An infinite two-leg ladder of Br, with a cell of 4.8 bohr and model ions

The chain runs along x with period a = 4.8 bohr, and each cell holds Br at ±(0, 2.4, 0), given as (x/a, y, z) with y and z in bohr. The atoms are clamped model ions, with Z = 7, r_c = 0.8 for Br. They repel as point charges, and attract an electron by −Z[erf(2r/r_c + 2) + erf(2r/r_c − 2)]/2r. Electrons, N = 14 per cell, move in all of three-dimensional space with kinetic energy p²/2 and repulsion 1/r (atomic units). Bound the ground-state energy per cell, e, in the limit of long periodic supercells. Then do the same for a second geometry (linear chain), with N = 7. That chain runs along x with period a = 4.6 bohr, and each cell holds Br at (0, 0, 0), given as (x/a, y, z) with y and z in bohr.

Bounds are rounded outwards (lower ones down, upper ones up). Gaps, percentages and bounds on energy differences come from the printed numbers.

From below. Replace the repulsion by erf(r/s)/r with s = 1.4, which is smaller and has a positive Fourier transform. Its energy then lies above its tangent at any reference charge (Onsager). Neutralize each ion by Gaussian clouds ∝ exp(−r²/w²), with the charges 7 (w = 1.7). The electrons become independent, and a cloud of charge q adds q erf(r/√(w² + s²))/r to its ion's potential, which makes it short-ranged:

r | 0.4 | 0.8 | 2 | 3 | 4
Br | 2.2 | −0.94 | −0.70 | −0.13 | −0.018

The constants per cell are −N/(s√π) = −5.642 for the electrons' self-energy, −19.874 for the clouds', and 0.458 from the leftover repulsions Σqq′ erfc(d/√(w² + w′² + s²))/d between sites at distance d. They come from these pairs, at unrounded d:

pair | d | number per cell | energy
Br–Br | 4.800 | 3 | 0.450
Br–Br | 6.788 | 2 | 0.008
others | – | – | 1×10⁻⁵

Neumann walls can only lower the levels, so cut space at a centred tube of cross-section 14 × 10. Outside it the potential exceeds −0.0049, so nothing there lies below the Fermi level, −0.144. Each screened ion's potential is negative from the walls on, so adding its mirror images lowers the potential inside and makes it periodic. Those bands are certified with 2633 cosine and plane waves, where a Schur complement for the others costs 0.010, and on 22 k-points, where concavity in k costs 0.0062. With both allowances they sum to at least −5.659, and the occupied ones, with all but the farthest waves' part of that complement, are:

band | parity | near k = 0 | sampled range | electrons | energy
1 | even in y, even in z | −0.827 | −0.827 to −0.738 | 2 | −1.573
2 | odd in y, even in z | −0.779 | −0.779 to −0.688 | 2 | −1.476
3 | even in y, even in z | −0.352 | −0.415 to −0.317 | 2 | −0.710
4 | odd in y, even in z | −0.188 | −0.375 to −0.174 | 2 | −0.511
5 | even in y, even in z | −0.059 | −0.304 to −0.059 | 1.45 | −0.383
6 | even in y, odd in z | −0.288 | −0.288 to −0.204 | 2 | −0.499
7 | odd in y, odd in z | −0.244 | −0.244 to −0.165 | 2 | −0.415
8 | odd in y, even in z | −0.028 | −0.166 to −0.028 | 0.55 | −0.085
The energies total −5.652. Concavity, the farthest waves and rounding take off another 0.007.

From above. Take Bloch orbitals that vanish on the walls (2297 waves, periodic parts frozen around each of 8 k-points). Confining the electric field to the tube can only raise its energy (Thomson), which bounds the electrostatics by an Ewald sum over mirror images, whose cores only repel. The freezing damps exchange at separation r by no more than a factor 1 − (r/21)², and what lies beyond is negative and dropped.

trial state | kinetic | ions and Hartree ≤ | exchange ≤ | e ≤ | time
unpolarized | 8.700 | −30.299 | −4.642 | −26.24 | 6 s

The lower bound depends on the clouds as follows, each with its own s. The sums list the three constants in the order above, and gaps are relative to the trial state's exchange energy.

clouds | s | constants + bands | e ≥ | gap to −26.24, over 4.642 | time
points (w = 0) | 2.2 | −3.590 − 25.132 + 0.062 − 5.628 | −34.29 | 173% | 4 s
7 (w = 1.7) | 1.4 | −5.642 − 19.874 + 0.458 − 5.659 | −30.72 | 97% | 3 s

At fixed clouds, s trades two losses, measured here in the best trial state: the dropped repulsion erfc(r/s)/r, mirror images included, and the energy of the density's fluctuations about its mean.

s | dropped repulsion | fluctuations | constants + bands | e ≥
0.63 | 0.422 | 8.26 | −12.538 − 22.247 + 0.195 − 1.441 | −36.04
0.98 | 1.03 | 4.17 | −8.060 − 21.297 + 0.277 − 2.646 | −31.73
1.4 | 2.10 | 2.23 | −5.642 − 19.874 + 0.458 − 5.659 | −30.72
1.8 | 3.40 | 1.39 | −4.388 − 18.410 + 0.749 − 9.310 | −31.36
2.1 | 4.52 | 1.02 | −3.761 − 17.321 + 1.063 − 12.295 | −32.32

The walls can also be moved in. The spreads are the electrons' uncertified rms y and z.

tube | potential outside ≥ | e ≥ (Neumann) | spread | e ≤ (Dirichlet) | spread
10 × 6 | −0.27 | −31.50 | some at the floor | −25.31 | 2.56, 1.08
12 × 8 | −0.042 | −30.80 | 2.70, 1.23 | −26.12 | 2.64, 1.19
14 × 10 | −0.0049 | −30.72 | 2.68, 1.21 | −26.24 | 2.68, 1.23

So −30.72 ≤ e ≤ −26.24, a gap of 0.320 per electron. Per cell it is 97% of the trial exchange energy and 17% of the upper bound's size. Narrowing the tube to 10 × 6 costs 0.78 below and 0.93 above, and there the proved floor outside, which is not sharp, limits the Fermi level. At s = 1.4 the two losses make up 46.9% and 49.8% of the gap, and the band sum's allowances 0.4%, which leaves 2.9% for the rest.

The second chain. With s = 1.4 and the clouds 7 (w = 1.7), the pair terms include 0.206 from 1 Br–Br at 4.600. In a tube of 10 × 10, the floor outside is −0.0020 and the bands fill to −0.173:

band | parity | near k = 0 | sampled range | electrons | energy
1 | even in y, even in z | −0.812 | −0.812 to −0.693 | 2 | −1.521
2 | even in y, even in z | −0.0009 | −0.425 to −0.0009 | 1.3 | −0.422
3 | even in y, odd in z | −0.273 | −0.273 to −0.170 | 1.85 | −0.428
4 | odd in y, even in z | −0.273 | −0.273 to −0.170 | 1.85 | −0.428
The energies total −2.799. Concavity, the farthest waves and rounding take off another 0.004.

trial state | kinetic | ions and Hartree ≤ | exchange ≤ | e ≤ | time
unpolarized | 4.294 | −15.121 | −2.332 | −13.15 | 2 s

clouds | s | constants + bands | e ≥ | gap to −13.15, over 2.332 | time
points (w = 0) | 2.2 | −1.795 − 12.566 + 0.033 − 2.787 | −17.12 | 170% | 2 s
7 (w = 1.7) | 1.4 | −2.821 − 9.937 + 0.206 − 2.803 | −15.36 | 95% | 2 s

s | dropped repulsion | fluctuations | constants + bands | e ≥
0.63 | 0.207 | 4.12 | −6.269 − 11.123 + 0.094 − 0.716 | −18.02
0.98 | 0.503 | 2.07 | −4.030 − 10.648 + 0.130 − 1.315 | −15.87
1.4 | 1.01 | 1.10 | −2.821 − 9.937 + 0.206 − 2.803 | −15.36
1.8 | 1.62 | 0.676 | −2.194 − 9.205 + 0.323 − 4.575 | −15.66
2.1 | 2.13 | 0.494 | −1.881 − 8.660 + 0.443 − 6.004 | −16.11

tube | potential outside ≥ | e ≥ (Neumann) | spread | e ≤ (Dirichlet) | spread
6 × 6 | −0.13 | −15.70 | 1.24, 1.24 | −12.63 | 1.06, 1.06
8 × 8 | −0.019 | −15.40 | 1.22, 1.22 | −13.09 | 1.19, 1.19
10 × 10 | −0.0020 | −15.36 | 1.19, 1.19 | −13.15 | 1.23, 1.23

So −15.36 ≤ e ≤ −13.15, a gap of 0.316 per electron. Per atom (2 in the first cell and 1 in the second), the second energy minus the first lies between −2.24 and 2.21, though the upper bounds alone differ by −0.03.